The 4fδ level of ClH¹⁷⁺ at R = 0.6 bohr

An electron in ℝ³ has H = −½Δ − 17/r_A − 1/r_B in atomic units, with A and B fixed 0.6 apart. In ξ = (r_A+r_B)/0.6 and η = (r_B−r_A)/0.6, 4fδ has axial angular momentum m = 2, no node in ξ and one node in η. We enclose the 4fδ eigenvalue E.

Bounds are rounded outwards (lower ones down, upper ones up). Gaps and percentages come from the printed numbers, unless stated otherwise.

At R = 0 the level is the 4f state of charge 18, at −81/8. 3dδ and 4fδ never cross, so at large R they end at −289/18 (n = 3 on A) and −289/32 (n = 4 on A), 4fδ with parabolic numbers n₁ = 0, n₂ = 1. The united-atom series −81/8 estimates −10.125, without proof.

With E = −(50/9)p², 2r_Ar_B(H−E) splits into
X = −∂(ξ²−1)∂ + 4/(ξ²−1) + p²(ξ²−1) − 10.8ξ on ξ > 1 and Y = −∂(1−η²)∂ + 4/(1−η²) + p²(1−η²) − 9.6η on |η| < 1.
Let α be X's lowest eigenvalue, and β Y's second. Both grow with p, and they cancel at the p of 4fδ. So any p and λ with α ≥ λ ≥ −β prove E ≥ −(50/9)p², and the reverse inequalities prove the reverse.

For a lower bound take p = 1.36 and λ = −13, and put ν = 10.8/2p = 135/34 and x = 2.72(ξ−1). Expand in Laguerre functions, f = x e^(−x/2) Σ cₖLₖ⁽²⁾(x), whose squared norms go as the binomials C(k+2,2). X is the diagonal 5.44(k+3/2) − ν(ν−1) − 10.8, plus D†D with D = x d/dx + x/2 − 101/34, minus 5.44/(x+5.44). D†D is a sum of squares that link neighbouring k. The last term is −1 plus more squares, since f²x/(x+5.44) is the minimum of (f−d)² + xd²/5.44 over a second series d with coefficients dₖ. Dropping the squares that reach k ≥ 2 can only lower X + 13. It leaves a diagonal tail ≥ 8.44 and this form, exact in the proof and rounded here:
−2.435c₀² + 9.015c₁² + (1.971c₀ + 3c₁)² + (c₀ − d₀)² + 3(c₁ − d₁)² + 0.5515(d₀ − d₁)².
Gaussian elimination, here and below on the exact form, gives the pivots 1.55 (d₀), 1.80 (c₀), 3.29 (d₁), 0.614 (c₁). Each negative one counts an eigenvalue under λ, and with no negative pivot, α ≥ −13.

On series Σ (2l+1)uₗPₗ⁽²⁾(η) of associated Legendre functions, Y − 13 has the form Σ C(l+2,4)[(2l+1)(l²+l−22.6)uₗ² + 9.6(l+3)(uₗ−uₗ₊₁)² + 1.8496(l+3)(l+4)(uₗ−uₗ₊₂)²/(2l+3)]. Dropping the squares that reach l ≥ 7 leaves a tail ≥ 33.4 and this symmetric 5×5 band matrix:
l | diagonal | to l+1 | to l+2 | pivot
2 | −27.07 | −48 | −7.927 | −27.1
3 | 8.157 | −288 | −43.16 | 93.3
4 | 1094 | −1008 | −141.2 | 292
5 | 6588 | −2688 | – | 2155
6 | 20483 | – | – | 15552
With one negative pivot, β ≥ 13 and E ≥ −(50/9)(1.36)² ≥ −10.28.

For an upper bound keep every square, but set the coefficients with k ≥ 2 or l ≥ 7 to zero, which can only raise α and β. At p = 1.34, λ = −13.13 and ν = 270/67, X + 13.13 gives
−2.840c₀² + 7.560c₁² + (2.030c₀ + 3c₁)² + 3(1.030c₁)² + (c₀ − d₀)² + 3(c₁ − d₁)² + 0.5597(d₀ − d₁)² + 2.239d₁²,
which is about −0.55 at (d₀, c₀, d₁, c₁) = (4, 7, −1, −2), so α < −13.13. Y − 13.13 gives Σ C(l+2,4)[(2l+1)(l²+l−22.73)uₗ² + 9.6(l+3)(uₗ−uₗ₊₁)² + 1.7956(l+3)(l+4)(uₗ−uₗ₊₂)²/(2l+3)]:
l | diagonal | to l+1 | to l+2 | pivot
2 | −27.95 | −48 | −7.695 | −28.0
3 | 2.347 | −288 | −41.90 | 84.8
4 | 1072 | −1008 | −137.1 | 184
5 | 6885 | −2688 | – | −261
6 | 27163 | – | – | 75102
With 2 negative pivots, β < 13.13 and E < −9.97.

Keeping N Laguerre and L Legendre terms, and tuning p, gives these bounds on E. The spreads are the distances between the two bounds on α, and on β, at the true p.
N | L | α spread | β spread | lower | upper | gap/(−E) | time
0 | 0 | – | – | −26.4 | none | – | 6 ms
2 | 3 | 0.2 | 3 | −12.3 | −9.8 | 25% | 7 ms
2 | 5 | 0.2 | 0.02 | −10.18 | −10.00 | 1.8% | 8 ms
3 | 5 | 7×10⁻⁷ | 0.02 | −10.086 | −10.070 | 0.16% | 7 ms
3 | 7 | 7×10⁻⁷ | 1×10⁻⁵ | −10.071113 | −10.071102 | 0.00011% | 7 ms
3 | 9 | 7×10⁻⁷ | 2×10⁻⁹ | −10.07110331 | −10.07110283 | 4.8×10⁻⁶% | 7 ms
The first row, with no squares, solves 6p + 5.4/p − 29.16/p² = 9.4. With long cuts but one whole group of squares omitted, the bound is −20.2 without 9.6(1−η) (101% too low), −11.5 without D†D (14% too low), −11.07 without p²(1−η²) (9.9% too low) and −10.37 without the differences of the dₖ (3.0% too low). The estimate −10.125 was 0.54% too low.

Uncertified, the eigenfunctions of X and Y for 4fδ have ⟨ξ⟩ = 2.855, ⟨ξ²⟩ = 9.005, ⟨η⟩ = 0.060 and ⟨η²⟩ = 0.271. So ⟨1/r_A⟩ = (10/3)(2.855 + 0.060)/(9.005 − 0.271) = 1.11, ⟨1/r_B⟩ = (10/3)(2.855 − 0.060)/(9.005 − 0.271) = 1.07. Their unrounded values give ⟨−½Δ⟩ = 9.91 and, by the virial theorem, dE/dR = 0.27.

Stretching ClH¹⁷⁺ in 4fδ, cuts that reach a gap of 0.01% before rounding give:
R | p | N | L | E
0.3 | 0.67 | 3 | 5 | [−10.121, −10.119]
0.6 | 1.3 | 3 | 6 | [−10.072, −10.071]
1 | 2.2 | 3 | 8 | [−9.9224, −9.9223]
1.5 | 3.3 | 3 | 9 | [−9.7189, −9.7187]
2.5 | 5.4 | 3 | 11 | [−9.4630, −9.4626]
5 | 11 | 3 | 15 | [−9.2433, −9.2427]